A waveguide of width 5 with one bulge

x | 0 | 4 | 6 | 8 | 10 | 12 | 14 | 17 | 23 | 26 | 28
ceiling | 5 | 4 | 5 | 5 | 6 | 6 | 7 | 6 | 5 | 4 | 5
floor | 0 | 1 | 0 | 0 | −1 | −1 | −2 | −1 | 0 | 1 | 0

Two hard walls run straight between these heights, and level beyond them. Bound the eigenvalues λₙ of −∇² below the continuum.

Bounds are rounded outwards (lower ones down, upper ones up), and all levels with the potential V are rounded down. Gaps and percentages come from the printed numbers.

The continuum's edge is π²/25 = 0.3947842. A cross-section of width w costs at least V = π²/w², so the lowest level of −f″ + Vf is a lower bound. Trial states f(x) times the local transverse ground state instead see W = V + (π²(a² + ab + b²)/3 + (a − b)²/4)/w², where a and b are the floor's and ceiling's slopes. So every level of −f″ + Wf is an upper bound (Born–Huang).

x | w | a, b | Ww²
0 to 4 | 5 to 3 | 1/4, −1/4 | 49π²/48 + 1/16 = 10.14
4 to 6 | 3 to 5 | −1/2, 1/2 | 13π²/12 + 1/4 = 10.94
6 to 8 | 5 | 0, 0 | π² = 9.870
8 to 10 | 5 to 7 | −1/2, 1/2 | 13π²/12 + 1/4 = 10.94
10 to 12 | 7 | 0, 0 | π² = 9.870
12 to 14 | 7 to 9 | −1/2, 1/2 | 13π²/12 + 1/4 = 10.94
14 to 17 | 9 to 7 | 1/3, −1/3 | 28π²/27 + 1/9 = 10.35
17 to 23 | 7 to 5 | 1/6, −1/6 | 109π²/108 + 1/36 = 9.989
23 to 26 | 5 to 3 | 1/3, −1/3 | 28π²/27 + 1/9 = 10.35
26 to 28 | 3 to 5 | −1/2, 1/2 | 13π²/12 + 1/4 = 10.94

At the energy edge − κ², the solution that decays on the left starts with f′/f = κ. By Sturm, a level lies lower exactly if f has a node or ends with f′/f < −κ. In unit steps, integrate with each step's least V at κ = 0.45, and with its largest W at κ = 0.39. The integration carries unrounded values.

to x | w there | least V | f′/f | largest W | f′/f
1 | 9/2 | 0.395 | 0.450 | 0.501 | 0.462
2 | 4 | 0.487 | 0.510 | 0.634 | 0.574
3 | 7/2 | 0.617 | 0.610 | 0.828 | 0.719
4 | 3 | 0.806 | 0.744 | 1.126 | 0.903
5 | 4 | 0.617 | 0.675 | 1.216 | 0.974
6 | 5 | 0.395 | 0.530 | 0.684 | 0.734
7 | 5 | 0.395 | 0.481 | 0.395 | 0.517
8 | 5 | 0.395 | 0.462 | 0.395 | 0.444
9 | 6 | 0.274 | 0.374 | 0.438 | 0.442
10 | 7 | 0.201 | 0.279 | 0.304 | 0.350
11 | 7 | 0.201 | 0.225 | 0.201 | 0.228
12 | 7 | 0.201 | 0.191 | 0.201 | 0.151
13 | 8 | 0.154 | 0.128 | 0.223 | 0.114
14 | 9 | 0.122 | 0.049 | 0.171 | 0.036
15 | 25/3 | 0.122 | −0.022 | 0.149 | −0.058
16 | 23/3 | 0.142 | −0.074 | 0.176 | −0.134
17 | 7 | 0.168 | −0.107 | 0.211 | −0.192
18 | 20/3 | 0.201 | −0.109 | 0.225 | −0.261
19 | 19/3 | 0.222 | −0.090 | 0.249 | −0.344
20 | 6 | 0.246 | −0.040 | 0.277 | −0.469
21 | 17/3 | 0.274 | 0.041 | 0.311 | −0.743
22 | 16/3 | 0.307 | 0.146 | 0.351 | −2.253
23 | 5 | 0.347 | 0.257 | 0.400 | node
24 | 13/3 | 0.395 | 0.360 | 0.551 | –
25 | 11/3 | 0.526 | 0.499 | 0.770 | –
26 | 3 | 0.734 | 0.674 | 1.150 | –
27 | 4 | 0.617 | 0.658 | 1.216 | –
28 | 5 | 0.395 | 0.524 | 0.684 | –

The first ends above −0.45 with no node, so no level is below 0.1922. The second has a node, so λ₁ ≤ 0.2427. These and finer steps give these levels, where with V only the first is a bound:

step | levels with V | with W
1 | 0.2021, 0.3305 | 0.2405, 0.3764
1/4 | 0.2114, 0.3432 | 0.2277, 0.3609
1/32 | 0.2144, 0.3471 | 0.2243, 0.3567

Cutting off a lead 1.5 widths down with a Robin wall of coefficient κ leaves a tail that costs at least its threshold minus κ². So λₙ is at least the smaller of that and the cut region's n-th level, which finite elements bound by Lehmann–Goerisch. The same functions, with tails that decay at the rate κ, give upper bounds. Binding is the edge minus the upper bound.

n | κ | lower | upper | binding/edge | gap/binding
1 | 0.4171 | 0.220712 | 0.220713 | 44.1% | 0.00057%
2 | 0.2019 | 0.353972 | 0.353973 | 10.3% | 0.0025%

Neumann cuts at x = 0 and 28 leave level 3 at or above 0.4795, so exactly two levels lie below the edge. Of the binding energies of the first two, in steps of 1/32, V gives 104% and 117%, and W gives 98% and 93%.